A moment hierarchy for spins 5/2 on a polyhedron of 18 quadrilaterals

All 20 sites have spin s = 5/2. H = Σ J Sᵢ·Sⱼ over 36 bonds:
J = 1 on the path 1–2–…–15, 1–6, 1–18, 2–5, 2–17, 3–14, 4–7, 4–16, 6–9, 6–11, 6–19, 8–15, 8–16, 10–13, 10–15, 12–19, 12–20, 14–16, 14–17, 14–20, 17–18, 18–19, 18–20
It has 3.7×10¹⁵ states and 24 site symmetries. Enclose its ground-state energy E₀.

Bounds, including those in the coupled state's steps, are rounded outwards (lower ones down, upper ones up). Gaps and percentages come from the printed bounds.

Luttinger–Tisza. As a matrix, J + diag(μ) ⪰ 0 for μ = 3 on {1,3,5,7,9,11,13,15,16,17,19,20}, 4 on {2,4,8,10,12,18} and 6 on {6,14}. Then H + ½Σ μSᵢ² is a sum of squares, and E₀ ≥ −½Σ μ s(s+1) = −½(12×3×8.75 + 6×4×8.75 + 2×6×8.75) ≥ −315.00. With s² instead, unentangled states have ⟨H⟩ ≥ −225.00.

Or split H into solvable pieces and their symmetry images, and add up the minima. S(A) sums the spins on the sites A:
  S₆·S(1,5,7,9,11,19) ≥ −(5/2)×(15 + 1) = −40; likewise S₁₄·S(3,13,15,16,17,20)
  S₂·S(1,3,5,17) ≥ −(5/2)×(10 + 1) = −27.5 [6 images]
So E₀ ≥ −2×40 − 6×27.5 = −245. Luttinger–Tisza's optimum would make S₆·S(1,5,7,9,11,19) ≈ −52, below its minimum.

From above, couple spins of sizes a and b to c (a ⊗ b → c), step by step. In a coupled state Sᵢ acts as gᵢS(A) (projection theorem), with g = 1 at first. Joining A to B adds the energy K times the product S(A)·S(B), where K = Σ J gᵢgⱼ over the bonds between them:
  Align S(1,17,19,20) to 10: g = 1/4.
  Align S(2,12,14) to 15/2: g = 1/3.
  Align S(3,5,11,13) to 10: g = 1/4.
  Align S(4,10) to 5: g = 1/2.
  Align S(7,9,15,16) to 10: g = 1/4.
  S(7,9,15,16) with S₈, 10 ⊗ 5/2 → 15/2: product (63.75 − 110 − 8.75)/2 = −27.5, K = 4×1×(1/4) = 1, energy −27.5; g scales by (110 − 27.5)/63.75 = 22/17 and −5/17.
  S(3,5,11,13) with S(7,8,9,15,16), 10 ⊗ 15/2 → 35/2: product (323.75 − 110 − 63.75)/2 = 75, K = 0, energy 0; g scales by (110 + 75)/323.75 = 4/7 and 3/7.
  S(1,17,19,20) with S₁₈, 10 ⊗ 5/2 → 15/2: product (63.75 − 110 − 8.75)/2 = −27.5, K = 4×1×(1/4) = 1, energy −27.5; g scales by (110 − 27.5)/63.75 = 22/17 and −5/17.
  S(3,5,7,8,9,11,13,15,16) with S(4,10), 35/2 ⊗ 5 → 25/2: product (168.75 − 323.75 − 30)/2 = −92.5, K = 4×1×(1/7)×(1/2) + 4×1×(33/238)×(1/2) = 67/119, energy < −52.079; g scales by (323.75 − 92.5)/168.75 = 37/27 and −10/27.
  S(1,17,18,19,20) with S(3,4,5,7…11,13,15,16), 15/2 ⊗ 25/2 → 20: product (420 − 63.75 − 168.75)/2 = 93.75, K = 0, energy 0; g scales by (63.75 + 93.75)/420 = 3/8 and 5/8.
  S(1,3,4,5,7…11,13,15…20) with S(2,12,14), 20 ⊗ 15/2 → 25/2: product (168.75 − 420 − 63.75)/2 = −157.5, K = 6×1×(33/272)×(1/3) + 6×1×(185/1512)×(1/3) + 2×1×(2035/17136)×(1/3) = 809/1428, energy < −89.227; g scales by (420 − 157.5)/168.75 = 14/9 and −5/9.
  S(1…5,7…20) with S₆, 25/2 ⊗ 5/2 → 10: product (110 − 168.75 − 8.75)/2 = −33.75, K = 2×1×(77/408) + 2×1×(185/972) + 2×1×(2035/11016) = 274/243, energy −685/18.
So E₀ ≤ −2×27.5 − 52.079 − 89.227 − 685/18 < −234.36, with S = 10.

Matrix-product states of spin 10 keeping 10, 30, 100 and 300 multiplets (62 s) certify E₀ ≤ −238.57, −240.58, −240.95 and −240.988. From below, minimize ⟨H⟩ over moments that obey ⟨O†O⟩ ≥ 0 for O in a growing span of operators, and two commutator conditions that any ground state meets. Quadratics are Sᵢ·Sⱼ, Sᵢ×Sⱼ and the symmetric traceless tensors SᵢᵃSⱼᵇ (also with i = j). Gaps are relative to the best trial energy, −240.988:
  the identity and the 20 spins, which is Luttinger–Tisza with the best μ (17 moments, <0.1 s): E₀ ≥ −315.00, gap 31%
  + quadratics on the 36 bonds (159 moments, 0.2 s): E₀ ≥ −244.05, gap 1.3%
  + quadratics on 102 pairs within distance 2 (631 moments, 0.7 s): E₀ ≥ −241.54, gap 0.23%
  + quadratics on all 190 pairs (902 moments, 4 s): E₀ ≥ −241.17, gap 0.076%
  + ⟨[H, Sᵢ·Sⱼ×Sₖ]⟩ = 0 (902 moments, 4 s): no gain at this precision
  + ⟨[O†, [H, O]]⟩ ≥ 0 (902 moments, 11 s): E₀ ≥ −241.15, gap 0.067%
  + Sᵢ(Sⱼ·Sₖ) and Sᵢ·Sⱼ×Sₖ on connected sites (4176 moments, 52 s): E₀ ≥ −241.006, gap 0.0075%
So −12.0503 ≤ E₀/20 ≤ −12.0494. Entanglement gains at least −225 + 240.988 = 15.988, and the enclosure's width, 0.018, is 0.11% of that.

The quadratics gain 73.83 in reaching −241.17. That bound falls to −246.52 (7% of the gain lost) without Sᵢ·Sⱼ, falls to −290.25 (66% of the gain lost) without Sᵢ×Sⱼ and barely changes without the tensors.

Uncertified mean ⟨Sᵢ·Sⱼ⟩ in the last relaxation (trial state in brackets), for 120 of the 190 pairs:
  distance 1: −6.77 (−6.77) on 24 pairs like 1–2, −6.55 (−6.55) on 12 pairs like 1–6
  distance 2: 6.03 (6.03) on 12 pairs like 1–3, 6.11 (6.11) on 12 pairs like 1–5, 5.95 (5.95) on 12 pairs like 1–7, 5.92 (5.92) on 6 pairs like 1–9, 6.17 (6.17) on 6 pairs like 1–17
  distance 3: −5.88 (−5.88) on 24 pairs like 1–4
  distance 4: 5.87 (5.87) on 12 pairs like 1–13
The pieces' gap of 1.7% arises as the trial state's unrounded correlations give S₆·S(1,5,7,9,11,19) ≈ −39.29 against −40 and S₂·S(1,3,5,17) ≈ −27.07 against −27.5.

With ⟨H⟩ at most the trial energy, quadratics and commutators certify that in any ground state ⟨Sᵢ·Sⱼ⟩, averaged over the 12 pairs like 1–6, is in [−6.56, −6.53], below the unentangled limit −6.25. Likewise 109.3 ≤ S(S+1) ≤ 111.2, so the total spin is 10. As no loop is frustrated, Lieb–Mattis agrees.